Two-electron density-matrix bounds for chlorodiazomethane (ClCHNN) with C–Cl at 3.4 Å, (8e, 8o)

The model geometry is planar Cs, with these bond lengths in Å: N1–N2 1.14; C–N2 1.29; C–Cl 1.72; C–H 1.08. Angles: N1–N2–C 180°, Cl–C–N2 120°, H–C–N2 120°. From there C–Cl is set to 3.4 Å, the pieces moving rigidly. H is the Coulomb Hamiltonian of 8 electrons in the 8 natural orbitals of a ¹A′ CASSCF/cc-pVDZ solution, with 15 inner orbitals (12 a′, 3 a″) kept full. This finite model is defined by its integrals in double precision, and its lower bounds say nothing about the continuum.

Orbitals (Cs labels; main atomic weights):
1 (a′): σ(C–N2); N2 2p 36%, C 2p 31%, N2 2s 23%
2 (a′): in-plane π(N1–N2); N2 2p 59%, N1 2p 33%
3 (a″): nonbonding π; C 2p 54%, N1 2p 43%
4 (a′): σ(C–Cl); Cl 3p 53%, C 2p 30%
5 (a′): σ*(C–Cl); Cl 3p 47%, C 2p 33%
6 (a″): π*(N1–N2, C–N2); N2 2p 36%, C 2p 33%
7 (a′): in-plane π*(N1–N2); N1 2p 50%, N2 2p 40%
8 (a′): σ*(C–N2); C 2p 41%, N2 2s 26%, C 2s 18%

The determinant Φ with occupations |22220000⟩ lies at −606.5228 hartree. E is H's lowest singlet eigenvalue, in millihartree (mEh) from there, and −E will be called the correlation energy. How closely does each positivity condition bound E, and what does it forbid?

Energy bounds are rounded outwards (lower ones down, upper ones up). The gaps and percentages that follow come from the printed numbers, and are rounded down where marked ≥.

⟨H⟩ is linear in the one- and two-electron density matrices (the moments), so its minimum under conditions that every state obeys is a lower bound, here certified in interval arithmetic. The minimizing moments are called the optimum. With annihilators a, occupations n = a†a and their total N, ⟨B†B⟩ ≥ 0 for any linear combination B of monomials aa (D), a†a† (Q) or a†a (G). For aaa (T1) or a†aa (T2), the three-electron terms cancel in ⟨B†B + BB†⟩ ≥ 0. The moments are spin-invariant, and obey the sum rules ⟨X(N − 8)⟩ = ⟨XS_z⟩ = 0 for X = 1 or a†a. So the 8 electrons form 10 singlet and 18 triplet pairs, as do the 8 holes. The 616 distinct moments fill blocks of these sizes.
operators | A′ | A″
D, Q, spin 0 | 24 | 12
D, Q, spin 1 | 16 | 12
G, spin 0 | 40 | 24
G, spin 1 | 40 | 24
T1, spin 1/2 | 94 | 74
T1, spin 3/2 | 26 | 30
T2, spin 1/2 | 288 | 224
T2, spin 3/2 | 120 | 104

H couples Φ by V = 179 mEh to a function with occupations |22202000⟩ that lies Δ = 106 above it, so those two alone reach about Δ/2 − √(V² + Δ²/4) = −134. Full CI (924 ¹A′ functions) gives a state Ψ with the leading weights |22220000⟩ 0.577, |22202000⟩ 0.321, |22020200⟩ 0.019, |20220020⟩ 0.011, |22002200⟩ 0.011, |21211010⟩ 0.010 and occupations 1.984, 1.932, 1.903, 1.275, 0.724, 0.096, 0.070, 0.016. With such a weight, Φ may lie well above the Hartree–Fock determinant, which would make relative gaps look smaller. Another singlet lies only about 16 mEh higher, so an optimum may resemble a mixture of states more than Ψ. Ψ proves E ≤ −247.24 and is numerically exact, so a lower bound's gap to that is its own slack. Among cheaper upper bounds, CISD (87 functions) gives −206, CISDT (299 functions) gives −214 and CISDTQ (625 functions) gives −245.36.

In the ladder, Pauli caps each spin orbital at one electron. An eigenvalue is the least value of a condition's mean square over B with coefficients of norm 1, and the last column has those below −10⁻⁵ of the next two conditions, at each optimum.
conditions | E ≥ | gap | gap over −E | seconds | eigenvalues
D | −4133 | 3885.76 | 1572% | 0.2 | Q −3.0, G −12
D+Pauli | −3203 | 2955.76 | 1196% | 0.2 | Q −1.0, G −5.9
DQ | −1412 | 1164.76 | 471% | 0.2 | G −2.6, T1 −0.50
DG | −301.6 | 54.36 | 22% | 0.2 | Q −0.25, T1 −0.27
DQG | −279.8 | 32.56 | 13% | 0.3 | T1 −0.032, T2 −0.039
DQG+T1 | −259.12 | 11.88 | 4.8% | 0.7 | T2 −0.0076
DQG+T2 | −249.59 | 2.35 | 0.95% | 5.9 | T1 −0.0042
DQG+T1+T2 | −249.49 | 2.25 | 0.91% | 5.0 | –

D alone lets orbital 1 [σ(C–N2)] hold 3.87 electrons, and Pauli closes 24% of the D gap.

The D+Pauli optimum violates Q, for example on orbital 1 [σ(C–N2)]. For B = a†₁↑a†₁↓, B†B = (1−n₁↑)(1−n₁↓) = 1 − n₁↑ − n₁↓ + n₁↑n₁↓ has the mean 0.004 in Ψ, but −0.936 in that optimum. In all, Q closes 61% of the D+Pauli gap. Imposing this inequality alone gives E ≥ −2926, or 15% of the gain from Q.

The DQ optimum violates G, for example on orbitals 1 [σ(C–N2)], 4 [σ(C–Cl)] and 8 [σ*(C–N2)]. Take B₁ = a†₈↑a₄↓ and B₂ = a†₁↑a₄↓.
rounded mean of | Ψ | DQ
B₁†B₁ = n₄↓(1−n₈↑) = n₄↓ − n₄↓n₈↑ | 0.633 | 0.229
B₂†B₂ = (1−n₁↑)n₄↓ = n₄↓ − n₁↑n₄↓ | 0.005 | −0.041
B₁†B₂ = −n₄↓a†₁↑a₈↑ | 0.000 | 0.282
The last column's −0.041 for B₂ is already impossible, and the cross term makes it worse. For B = B₁ − B₂, ⟨B†B⟩ = 0.229 − 0.041 − 2×0.282 = −0.376, against 0.638 in Ψ. In all, G closes 97% of the DQ gap. Imposing this 2×2 block alone gives E ≥ −1405, or 0.6% of the gain from G. All of G on these 3 orbitals gives E ≥ −1378, or 3.0% of that gain.

The DG optimum violates Q, for example on orbitals 4 [σ(C–Cl)] and 5 [σ*(C–Cl)]. Take B₁ = a†₅↑a†₅↓ and B₂ = a†₄↑a†₄↓.
rounded mean of | Ψ | DG
B₁†B₁ = (1−n₅↑)(1−n₅↓) = 1 − n₅↑ − n₅↓ + n₅↑n₅↓ | 0.622 | 0.312
B₂†B₂ = (1−n₄↑)(1−n₄↓) = 1 − n₄↑ − n₄↓ + n₄↑n₄↓ | 0.347 | 0.141
B₁†B₂ = a₅↓a₅↑a†₄↑a†₄↓ = a†₄↑a†₄↓a₅↓a₅↑ | −0.460 | −0.339
In the last column the cross term's size exceeds the Cauchy–Schwarz limit √(0.312×0.141) = 0.210. For B = B₁ + B₂, ⟨B†B⟩ = 0.312 + 0.141 − 2×0.339 = −0.225, against 0.049 in Ψ. In all, Q closes 40% of the DG gap. Imposing this 2×2 block alone gives E ≥ −301.0, or 2.8% of the gain from Q. All of Q on these 2 orbitals gives E ≥ −291.7, or 45% of that gain.

The DQG optimum violates T1, for example on orbitals 3 [nonbonding π] and 6 [π*(N1–N2, C–N2)]. For B = a₆↑a₃↓a₃↑ (braces are anticommutators), {B†, B} = n₃↑n₃↓n₆↑ + (1−n₃↑)(1−n₃↓)(1−n₆↑) = 1 − n₃↑ − n₃↓ − n₆↑ + n₃↑n₃↓ + n₃↑n₆↑ + n₃↓n₆↑ has the mean 0.001 in Ψ, but −0.020 in that optimum. In all, T1 closes 64% of the DQG gap. Imposing this inequality alone gives E ≥ −278.7, or 5.3% of the gain from T1. All of T1 on these 2 orbitals gives E ≥ −278.7, or 5.3% of that gain.

The DQG optimum violates T2, for example on orbitals 3 [nonbonding π], 4 [σ(C–Cl)], 5 [σ*(C–Cl)] and 6 [π*(N1–N2, C–N2)]. Take B₁ = a†₄↓a₆↑a₃↑ and B₂ = a†₅↓a₆↑a₃↑.
rounded mean of | Ψ | DQG
{B₁†, B₁} = n₃↑(1−n₄↓)n₆↑ + (1−n₃↑)n₄↓(1−n₆↑) = n₄↓ − n₃↑n₄↓ + n₃↑n₆↑ − n₄↓n₆↑ | 0.001 | 0.084
{B₂†, B₂} = n₃↑(1−n₅↓)n₆↑ + (1−n₃↑)n₅↓(1−n₆↑) | 0.001 | 0.036
{B₁†, B₂} = −[n₃↑n₆↑ − (1−n₃↑)(1−n₆↑)]a†₅↓a₄↓ = (1 − n₃↑ − n₆↑)a†₅↓a₄↓ | 0.000 | −0.075
In the last column the cross term's size exceeds the Cauchy–Schwarz limit √(0.084×0.036) = 0.055. For B = B₁ + B₂, ⟨B†B + BB†⟩ = 0.084 + 0.036 − 2×0.075 = −0.030, against 0.002 in Ψ. In all, T2 closes 93% of the DQG gap. Imposing this 2×2 block alone gives E ≥ −278.5, or 4.3% of the gain from T2. All of T2 on these 4 orbitals gives E ≥ −277.2, or 8.6% of that gain.

T2 closes 81% of the DQG+T1 gap. Its eigenvalue −0.0076 at that optimum belongs to B = 0.30 n₃↑a₅↑ + 0.30 a†₃↓a₅↓a₃↑ − 0.30 n₃↓a₅↑ − 0.28 n₇↑a₅↑ + 0.28 n₇↓a₅↑ + …

The optima's moments, here and above, are uncertified. In this selection, n with no arrow counts both spins, and S is an orbital's spin.
rounded mean of | Ψ | DQG+T1+T2 | DQG+T1 | DQG | DQ
n₁ | 1.984 | 1.983 | 1.981 | 1.977 | 1.436
n₂ | 1.932 | 1.929 | 1.928 | 1.916 | 1.130
n₃ | 1.903 | 1.873 | 1.720 | 1.602 | 1.201
n₄ | 1.275 | 1.281 | 1.323 | 1.360 | 1.001
n₅ | 0.724 | 0.741 | 0.839 | 0.908 | 1.007
n₆ | 0.096 | 0.100 | 0.091 | 0.108 | 0.782
n₇ | 0.070 | 0.076 | 0.100 | 0.107 | 0.876
n₈ | 0.016 | 0.016 | 0.020 | 0.022 | 0.565
a†₅↑a†₅↓a₄↓a₄↑ | −0.460 | −0.449 | −0.379 | −0.328 | −0.001
a†₆↑a†₆↓a₃↓a₃↑ | −0.174 | −0.172 | −0.156 | −0.152 | −0.342
a†₇↑a†₇↓a₂↓a₂↑ | −0.133 | −0.134 | −0.143 | −0.172 | −0.061
S₃·S₆ | −0.011 | −0.010 | −0.009 | −0.011 | 0.397
S₂·S₅ | −0.009 | −0.010 | −0.008 | −0.008 | −0.123

So −249.49 ≤ E ≤ −247.24. CISD provably holds at least 206/279.8 ≥ 73.6% of the correlation energy by DQG, and 206/249.49 ≥ 82.5% by DQG+T1+T2.